When does the tail 1/r⁵ − 1/r⁶ outside a hard core first bind in four dimensions, ℓ = 0? Pointwise and averaged bounds

Take H = −∇² − g v(r) (ħ = 1, mass ½) in the continuum in four dimensions, with v(r) = 1/r⁵ − 1/r⁶ outside a hard core at r = 1, where the wavefunction vanishes. Bound states with ℓ = 0 appear at g = g₁, g₂, …. Write the radial function at zero energy as f/r², and bound g₁ by iterating from f₀ = 1. Compare the start 1 − 1/r², and the case of ℓ = 1.

Bounds are rounded outwards (lower ones down, upper ones up), and Temple's parameter ρ is rounded down. Errors and gaps come from the printed numbers.

Let h = Gf be the bounded solution of −h″ + h′/r = v f with h(1) = 0. G has a positive kernel and eigenvalues 1/gⱼ, so g₁ lies between the extremes of f/Gf for any positive f (Collatz–Wielandt). Put fₙ₊₁ = Gfₙ.

v f₀ = 1/r⁵ − 1/r⁶
f₁ = 1/40 − 1/(15r³) + 1/(24r⁴)
f₀/f₁ has its minimum 1/(1/40) = 40 at r = ∞, and diverges at r = 1. Indeed f₀ − 40f₁ = z³(8 − 5z)/3 ≥ 0, with z = 1/r.
v f₁ = 1/(40r⁵) − 1/(40r⁶) − 1/(15r⁸) + 13/(120r⁹) − 1/(24r¹⁰)
f₂ = 263/604800 − 1/(600r³) + 1/(960r⁴) + 1/(720r⁶) − 13/(7560r⁷) + 1/(1920r⁸)
f₁/f₂ has its minimum (1/40)/(263/604800) = 15120/263 ≈ 57.490 at r = ∞, and has its maximum, from the slopes, (1/30)/(1/2700) = 90 at r = 1. Then f₃ and f₄ are found in the same way, but not written out.

G is symmetric, so aᵢ₊ⱼ = ∫₁^∞ v fᵢ fⱼ dr/r depends only on i + j, and each aₖ/aₖ₊₁ is a Rayleigh quotient above g₁.
a₀ = 1/5 − 1/6 = 1/30 ≈ 0.03333333
a₁ = 1/200 − 1/240 − 1/120 + 13/1080 − 1/240 = 1/2700 ≈ 0.0003703704, a₀/a₁ = 90
a₂ = 571/108108000 ≈ 5.281755×10⁻⁶, a₁/a₂ = 40040/571 ≈ 70.12259
a₃ ≈ 7.8355035×10⁻⁸, a₂/a₃ = 2620890/38881 ≈ 67.40799
a₄ ≈ 1.1724046×10⁻⁹, a₃/a₄ = 206846920/3094993 ≈ 66.83276

Temple's inequality needs a number ρ ≤ g₂. Here Tr G = ∫₁^∞ r v (1 − 1/r²) dr/2 = 1/40 = 0.025, so g₁ ≤ a₁/a₂ ≤ 70.13 gives g₂ ≥ 1/(1/40 − 1/70.13) ≥ 93.1. With ρ = 93.1, g₁ ≥ (ρaₖ₊₁ − aₖ)/(ρaₖ₊₂ − aₖ₊₁) if the numerator is positive, and k = 0 gives about 0.00114815/0.000121361. The row for fₙ gives the extremes of fₙ₋₁/fₙ, and then Temple's lower and Rayleigh's upper bound from the unrounded moments up to a₂ₙ, each pair with its relative gap.

iterate | least ratio | greatest | gap/g₁ | Temple | Rayleigh | gap/g₁
f₁ | 40.0 | none | open | 9.4 | 70.2 | 91%
f₂ | 57.4 | 90.0 | 49% | 65.3 | 66.84 | 2.3%
f₃ | 63.8 | 70.2 | 9.6% | 66.575 | 66.662 | 0.13%
f₄ | 65.86 | 67.41 | 2.3% | 66.6450 | 66.65062 | 0.0084%

A validated node count gives 66.649856 < g₁ < 66.649857, and g₂ ≈ 259.8. Measured from the middle of that interval, the last step divided the least ratio's error by 3.6 and Rayleigh's by 16. Knowing g₂ ≥ 259 would raise Temple's bound at f₂ to 66.632, and cut its error from 2.0% to 0.027%.

Starting instead from f₀ = 1 − 1/r²:
v f₀ = 1/r⁵ − 1/r⁶ − 1/r⁷ + 1/r⁸
f₁ = 29/1680 − 1/(15r³) + 1/(24r⁴) + 1/(35r⁵) − 1/(48r⁶)
f₀/f₁ has an interior minimum just above 57.1 at r ≈ 4.5, and has its maximum, from the slopes, 2/(13/840) = 1680/13 ≈ 129.23 at r = 1.
v f₁ = 29/(1680r⁵) − 29/(1680r⁶) − 1/(15r⁸) + 13/(120r⁹) − 11/(840r¹⁰) − 83/(1680r¹¹) + 1/(48r¹²)
f₂ = 1817/6652800 − 29/(25200r³) + 29/(40320r⁴) + 1/(720r⁶) − 13/(7560r⁷) + 11/(67200r⁸) + 83/(166320r⁹) − 1/(5760r¹⁰)
f₁/f₂ has its minimum (29/1680)/(1817/6652800) = 114840/1817 ≈ 63.203 at r = ∞, and has its maximum, from the slopes, (13/840)/(713/3326400) = 51480/713 ≈ 72.202 at r = 1.
a₀ = 1/5 − 1/6 − 2/7 + 1/4 + 1/9 − 1/10 = 11/1260 ≈ 0.008730159
a₁ = 77383/605404800 ≈ 0.0001278203, a₀/a₁ = 5285280/77383 ≈ 68.30027
a₂ = 2237/1172864000 ≈ 1.907297×10⁻⁶, a₁/a₂ = 52620440/785187 ≈ 67.01644
So a₁/a₂ gives g₁ ≤ 67.02, an error of 0.56% instead of 5.3%, and f₁/f₂ lies between 63.2 and 72.3, a gap of 14% instead of 49%.

For ℓ = 1, the radial function is f/r³, −h″ + 3h′/r = v f with h(1) = 0, and aᵢ₊ⱼ = ∫₁^∞ v fᵢ fⱼ dr/r³. From f₀ = 1:
v f₀ = 1/r⁵ − 1/r⁶
f₁ = 11/672 − 1/(21r³) + 1/(32r⁴)
f₀/f₁ has its minimum 1/(11/672) = 672/11 ≈ 61.091 at r = ∞, and diverges at r = 1. Indeed f₀ − (672/11)f₁ = z³(32 − 21z)/11 ≥ 0, with z = 1/r.
v f₁ = 11/(672r⁵) − 11/(672r⁶) − 1/(21r⁸) + 53/(672r⁹) − 1/(32r¹⁰)
f₂ = 307/1774080 − 11/(14112r³) + 11/(21504r⁴) + 1/(1260r⁶) − 53/(51744r⁷) + 1/(3072r⁸)
f₁/f₂ has its minimum (11/672)/(307/1774080) = 29040/307 ≈ 94.593 at r = ∞, and has its maximum, from the slopes, (1/56)/(199/2069760) = 36960/199 ≈ 185.73 at r = 1.
a₀ = 1/7 − 1/8 = 1/56 ≈ 0.01785714
a₁ = 11/4704 − 11/5376 − 1/210 + 53/7392 − 1/384 = 199/2069760 ≈ 0.00009614641, a₀/a₁ = 36960/199 ≈ 185.7286
a₂ = 2363/3287531520 ≈ 7.187764×10⁻⁷, a₁/a₂ = 3476928/25993 ≈ 133.7640
a₃ ≈ 5.739086×10⁻⁹, a₂/a₃ ≈ 125.2423
a₄ ≈ 4.666413×10⁻¹¹, a₃/a₄ ≈ 122.9871
Tr G² = 647/8279040 ≈ 0.000078149 and g₁ ≤ a₁/a₂ ≤ 133.8 allow ρ = 211. Temple's quotient at f₂ is about (4.92171×10⁻⁷)/(4.10704×10⁻⁹), so the moments give 119.8 ≤ g₁ ≤ 123.0, while f₁/f₂ lies between 94 and 186. These gaps are 2.6% and 75% of the node count's g₁ ≈ 122.0.